Weighted Anderson clusters for a spin-(½, ½, 1) Heisenberg strip with three sites, one triangle and two squares per cell

Each cell n ∈ ℤ has spins aₙ, bₙ and cₙ of lengths ½, ½ and 1 (ħ = 1), and

H = Σₙ [aₙ·bₙ + aₙ·cₙ + aₙ·bₙ₊₁ + bₙ·cₙ + bₙ·aₙ₊₁ + cₙ·aₙ₊₂].

Bound the ground-state energy per cell, e, by sharing each coupling among its copies in a finite cluster, equally and then optimally.

Gaps come from the printed, rounded bounds.

If the translates of K add up to H, then e is at least K's lowest level. All bounds are verified and rounded outwards. On the consecutive sites c₁, a₂, b₂, c₂, a₃, b₃ (written c₁…b₃), equal shares give

K = (1/2) (a₂·b₂ + a₃·b₃) + a₂·c₂ + a₂·b₃ + b₂·c₂ + b₂·a₃ + c₁·a₃.

The sectors of K begin at −3.160 for total spin 0 (6 multiplets), −3.20403 for 1 (13), −2.341 for 2 (11), −0.301 for 3 (5) and 2.25 for 4 (1). So e ≥ −3.205.

The lowest multiplet has ⟨a₂·b₂⟩ = 0.18 and ⟨a₃·b₃⟩ = −0.14. To first order, moving part of a positive coupling to a copy with a higher mean raises the level. Optimizing and rounding gives

K = 1.25 a₂·b₂ − 0.25 a₃·b₃ + a₂·c₂ + a₂·b₃ + b₂·c₂ + b₂·a₃ + c₁·a₃.

The sectors of K begin at −3.15101 for total spin 0, −3.051 for 1, −2.373 for 2, −0.640 for 3 and 2.25 for 4. So e ≥ −3.152. This cluster's −3.151 in the table below uses the shares before rounding.

Matrix-product states of bond dimension χ give e ≤ −2.112 (χ = 2), −2.326 (χ = 4), −2.415 (χ = 8), −2.433 (χ = 16), −2.440 (χ = 32) and −2.441 (χ = 48). For 8 of the 15 clusters tried, picked by their results, the table has the lower bound with equal shares, that level's total spin, and the bound with optimized shares. A gap is the distance to −2.441 as a fraction of |e| ≈ 2.441.

cluster | spins | states | equal shares | total spin | gap | optimized | gap | time
c₁…b₃ | 6 | 144 | −3.205 | 1 | 31% | −3.151 | 29% | 0.03 s
c₁…c₃ | 7 | 432 | −2.873 | 1 | 18% | −2.781 | 14% | 0.03 s
c₁…a₄ | 8 | 864 | −2.799 | 3/2 | 15% | −2.706 | 11% | 0.09 s
c₁…b₄ | 9 | 1728 | −2.712 | 2 | 11% | −2.588 | 6.0% | 0.2 s
a₁…a₄ | 10 | 3456 | −2.773 | ½ | 14% | −2.681 | 9.8% | 0.3 s
b₁…b₄ | 10 | 3456 | −2.726 | 3/2 | 12% | −2.570 | 5.3% | 0.2 s
c₁…c₄ | 10 | 5184 | −2.659 | 1 | 8.9% | −2.573 | 5.4% | 0.3 s
b₁…c₄ | 11 | 10368 | −2.651 | ½ | 8.6% | −2.561 | 4.9% | 0.7 s

So −2.561 ≤ e ≤ −2.441. The lower bound comes from the row b₁…c₄, whose shares are listed below. Optimized, c₁…b₄ already beats the −2.651 of eleven spins with equal shares.

On b₁…c₄, the rounded shares below, listed from left to right, prove e ≥ −2.561. At the optimum, some state of the lowest level gives all copies of a term one mean. The means are uncertified.

term | copies' means at equal shares | new shares | common mean at the optimum | trial state
aₙ·bₙ | 0.18, 0.12, 0.15 | 0.35, 0.33, 0.32 | 0.167 | 0.180
aₙ·cₙ | −0.63, −0.53, −0.54 | 0.12, 0.78, 0.1 | −0.582 | −0.588
aₙ·bₙ₊₁ | −0.46, −0.31 | 0.22, 0.78 | −0.300 | −0.272
bₙ·cₙ | −0.86, −0.81, −0.68, −0.89 | 0.23, 0.18, 0.45, 0.14 | −0.861 | −0.811
bₙ·aₙ₊₁ | −0.27, −0.25, −0.26 | 0.11, 0.7, 0.19 | −0.260 | −0.281
cₙ·aₙ₊₂ | −0.76, −0.81 | 0.92, 0.08 | −0.724 | −0.669

Periodic rings have the uncertified energies per cell −1.9352 for 3 cells (above [−2.561, −2.441]) and −2.5312 for 4 (inside).

With coupling J on cₙ·aₙ₊₂, the cluster c₁…b₃ has these rounded best shares. The upper bounds use χ ≤ 16.

J | equal-share bound | shares of aₙ·bₙ | e ≥ | e ≤
0.25 | −2.524 | 7/6, −1/6 | −2.480 | −2.050
0.5 | −2.741 | 1.25, −0.25 | −2.693 | −2.146
1.5 | −3.685 | 1.25, −0.25 | −3.629 | −2.798
2 | −4.173 | 1.25, −0.25 | −4.116 | −3.216